A moment bootstrap for the extended Hubbard model on the orthogonal-dimer chain at n = 1

Spin-½ electrons move on an infinite one-dimensional lattice with sites A, B, C and D in each cell. Each cell's bonds, with the far end's cell offset in brackets, are of three types:
  α (sides): A–B, A–C, B–D, C–D, with t = 1, V = 1
  β (dimers): B–C, with t = 0.5, V = 0.5
  γ (dimers): D–A(1), with t = 0.5, V = 0.5
Each site has three bonds.

  H = Σ_bonds [−t T_ij + V q_i q_j] + Σ_sites (U/2) q_i²,

with T_ij = Σ_σ (c†_iσ c_jσ + h.c.) and q_i = n_i − 1. Here U = 6. There is n = 1 electron per site, and e is the ground-state energy per site. Which families of operators raise the lower bound on e most?

Bounds on e are rounded outwards (lower ones down, upper ones up), and a tiny safety margin can shift even round values. Gaps and percentages come from the rounded bounds.

For any operators O_a, the matrix ⟨O_a† O_b⟩ is positive semidefinite. The expectation values (moments) of a ground state averaged over the symmetries of H obey this. So the least energy of all symmetric moments that do, and that have the given density, is a lower bound, which a sum of squares certifies. Sites are named by position, so B1 is site B of cell 1. The equations of motion
  [c↑(A1), H] = −0.5 c↑(D0) + 6(n↓(A1) − ½) c↑(A1) − [c↑(B1) + c↑(C1)] + 0.5 q(D0) c↑(A1) + [q(B1) + q(C1)] c↑(A1),
  [c↑(B0), H] = −[c↑(A0) + c↑(D0)] + 6(n↓(B0) − ½) c↑(B0) − 0.5 c↑(C0) + [q(A0) + q(D0)] c↑(B0) + 0.5 q(C0) c↑(B0)
suggest which O to try.

Positive density matrices on single bonds, kept throughout, give e ≥ −1.77371. At that optimum the amplitudes g = ⟨c†_i↑ c_j↑⟩ around site A have Σg² = 3 × 0.472² ≈ 0.668, above Pauli's limit ⟨n↑⟩(1 − ⟨n↑⟩) = 0.500 × 0.500 ≈ 0.250. Operators are taken from windows: those of radius 0 to 2, counted in bonds, around the sites D0 A1 hold 2, 6 and 8 sites. Taking as O every c_i and c†_i in the largest window gives −1.03653. That optimum has Σg² = 3 × 0.240² ≈ 0.173. The site is empty, spin up, spin down or doubly occupied with probabilities 0.031, 0.469, 0.469 and 0.031, for which Cauchy–Schwarz allows 0.469(√0.031 + √0.031)² ≈ 0.058, so no state has these moments. Adding b_iσ = (2n_i,−σ − 1)c_iσ gives −0.65032. With windows of radius 0, 1 and 2 this bound is −1.77371, −0.82116 and −0.65032.

Upper bounds come from trial states. Uncorrelated sites, filled at random so as to minimize just the on-site terms, have energy 0. A Hartree–Fock state in a doubled cell (local spins up to 0.44, hardly any net spin) gives e ≤ −0.38731. Matrix-product states of bond dimension 16 and 40 give e ≤ −0.47298 and −0.47312. A gap is the distance from a lower bound to −0.47312, relative to the energy 0.47312 gained over the uncorrelated sites.

Each round now tries every remaining family and keeps the best. One-site operators fill the window of radius 2, and the others that of radius 1, which has 7 bonds. Here a pair i, j is a bond; a triple i, j, k is any three connected sites; l is two bonds from i; S is the spin. Adjoints and all spin components are included. The 4-site ρ is the density matrix of the sites B0 C0 D0 A1. A ground state also has ⟨[H, O]⟩ = 0, which is tried for number-conserving O of low degree whose equation needs no new moments. Each entry is the rise of the rounded lower bound, in percent of the distance 0.17720 from −0.65032 to the upper bound, and 0 stands for anything under 0.05.
family | new moments at first | round 1 | round 2 | round 3 | round 4 | round 5 | round 6
{n_i, n_i², S_i, c†_i c_j} | 90 | 61.0 | 2.1 | 0.1 | 0.1 | 0 | 0
{c_i c_i, c_i c_j} | 34 | 0.1 | 0.7 | 0 | 0 | 0 | 0
q_i c_j | 62 | 56.0 | 6.0 | 1.5 | 1.0 | kept | kept
S_i c_j | 77 | 40.1 | 15.8 | kept | kept | kept | kept
c†_i c_j c_j | 64 | 5.2 | 8.5 | 1.2 | 0.7 | 0.2 | 0.4
S_i b_j | 77 | 40.4 | 9.1 | 2.7 | kept | kept | kept
c†_i c_j c_k | 210 | 5.1 | 3.6 | 0.8 | 0.7 | 0.5 | 0.7
c_i c_j c_k | 48 | 0.3 | 0 | 0 | 0 | 0 | 0
q_i c_l | 36 | 0 | 1.0 | 0.2 | 0.2 | 0.2 | 0.1
S_i c_l | 42 | 0.1 | 1.6 | 1.0 | 0.8 | 0.8 | kept
4-site ρ | 486 | 74.4 | kept | kept | kept | kept | kept
⟨[H, O]⟩ = 0 | 0 | no equations | 4.4 | 0.1 | 0.1 | 0 | 0
Once 4-site ρ is in, the gain from ⟨[H, O]⟩ = 0 grows from 0% to 4.4%. Most of what {n_i, n_i², S_i, c†_i c_j} offered in round 1 is also supplied by 4-site ρ. Most of what q_i c_j offered in round 1 is also supplied by 4-site ρ.

In the ladder each row adds to those above it. The last columns are some uncertified means at one optimum. Sums and limits use their unrounded values.
added | moments | largest matrix | seconds for this solve alone | lower bound | gap | q_i² on A and D | q_i² on B and C | T_ij on α | S_i·S_j on β | S_i·S_j on γ | Σg² | its Cauchy–Schwarz limit
bonds only | 30 | 4 | <0.1 | −1.77371 | 275% | 0.335 | 0.335 | 1.888 | −0.499 | −0.499 | 0.668 | 0.223
c_i | 37 | 8 | <0.1 | −1.03653 | 119% | 0.062 | 0.062 | 0.961 | −0.393 | −0.704 | 0.173 | 0.058
b_i | 54 | 16 | <0.1 | −0.65032 | 37% | 0.170 | 0.170 | 0.844 | −0.501 | −0.336 | 0.119 | 0.141
4-site ρ | 540 | 36 | 0.7 | −0.51853 | 9.6% | 0.144 | 0.138 | 0.786 | 0.109 | −0.268 | 0.095 | 0.123
S_i c_j | 590 | 36 | 0.8 | −0.49056 | 3.7% | 0.141 | 0.122 | 0.755 | 0.185 | −0.246 | 0.085 | 0.121
S_i b_j | 675 | 44 | 1 | −0.48575 | 2.7% | 0.136 | 0.121 | 0.756 | 0.190 | −0.175 | 0.081 | 0.117
q_i c_j | 749 | 58 | 1 | −0.48405 | 2.3% | 0.133 | 0.120 | 0.753 | 0.191 | −0.170 | 0.080 | 0.115
S_i c_l | 803 | 66 | 1 | −0.48267 | 2.0% | 0.133 | 0.120 | 0.752 | 0.191 | −0.156 | 0.079 | 0.115
c†_i c_j c_k | 1101 | 102 | 2 | −0.48150 | 1.8% | 0.132 | 0.119 | 0.750 | 0.191 | −0.152 | 0.078 | 0.114
all the others at once | 1327 | 124 | 5 | −0.48066 | 1.6% | 0.130 | 0.119 | 0.752 | 0.191 | −0.143 | 0.077 | 0.113
A spin with three neighbours has Σ_j S_i·S_j ≥ −1.25. In the row 'b_i', site A holds a spin with probability 0.830, which allows −1.038, yet the sum is −1.074. The later rows respect this to 0.01 at that site.

From the bound −0.48150 after round 6, leaving out b_i costs 0.09231; c_i costs 0.07806; S_i c_j costs 0.00826; 4-site ρ costs 0.00329; S_i b_j costs 0.00310; S_i c_l costs 0.00161; q_i c_j costs 0.00153; c†_i c_j c_k costs 0.00117.

The gap 0.00754 of the best bound splits among the terms of H by the difference of their uncertified means:
term | coefficient per site | mean in the bound | in the best trial state | part of the gap
q_i² on A and D | 1.5 | 0.13021 | 0.12267 | −0.01131
q_i² on B and C | 1.5 | 0.11942 | 0.11597 | −0.00518
T_ij on α bonds | −1 | 0.75155 | 0.74439 | 0.00716
q_i q_j on α bonds | 1 | −0.05680 | −0.05486 | 0.00194
T_ij on β bonds | −0.125 | 0.03333 | 0.03192 | 0.00018
q_i q_j on β bonds | 0.125 | −0.00559 | −0.00512 | 0.00006
T_ij on γ bonds | −0.125 | 0.32070 | 0.20988 | 0.01385
q_i q_j on γ bonds | 0.125 | −0.01434 | −0.00776 | 0.00082
These approximate parts add up to 0.00752.

Result: −0.48066 ≤ e ≤ −0.47312, a gap of 1.6%. The best mean-field energy found, −0.38731, is too high by 0.08581 to 0.09335.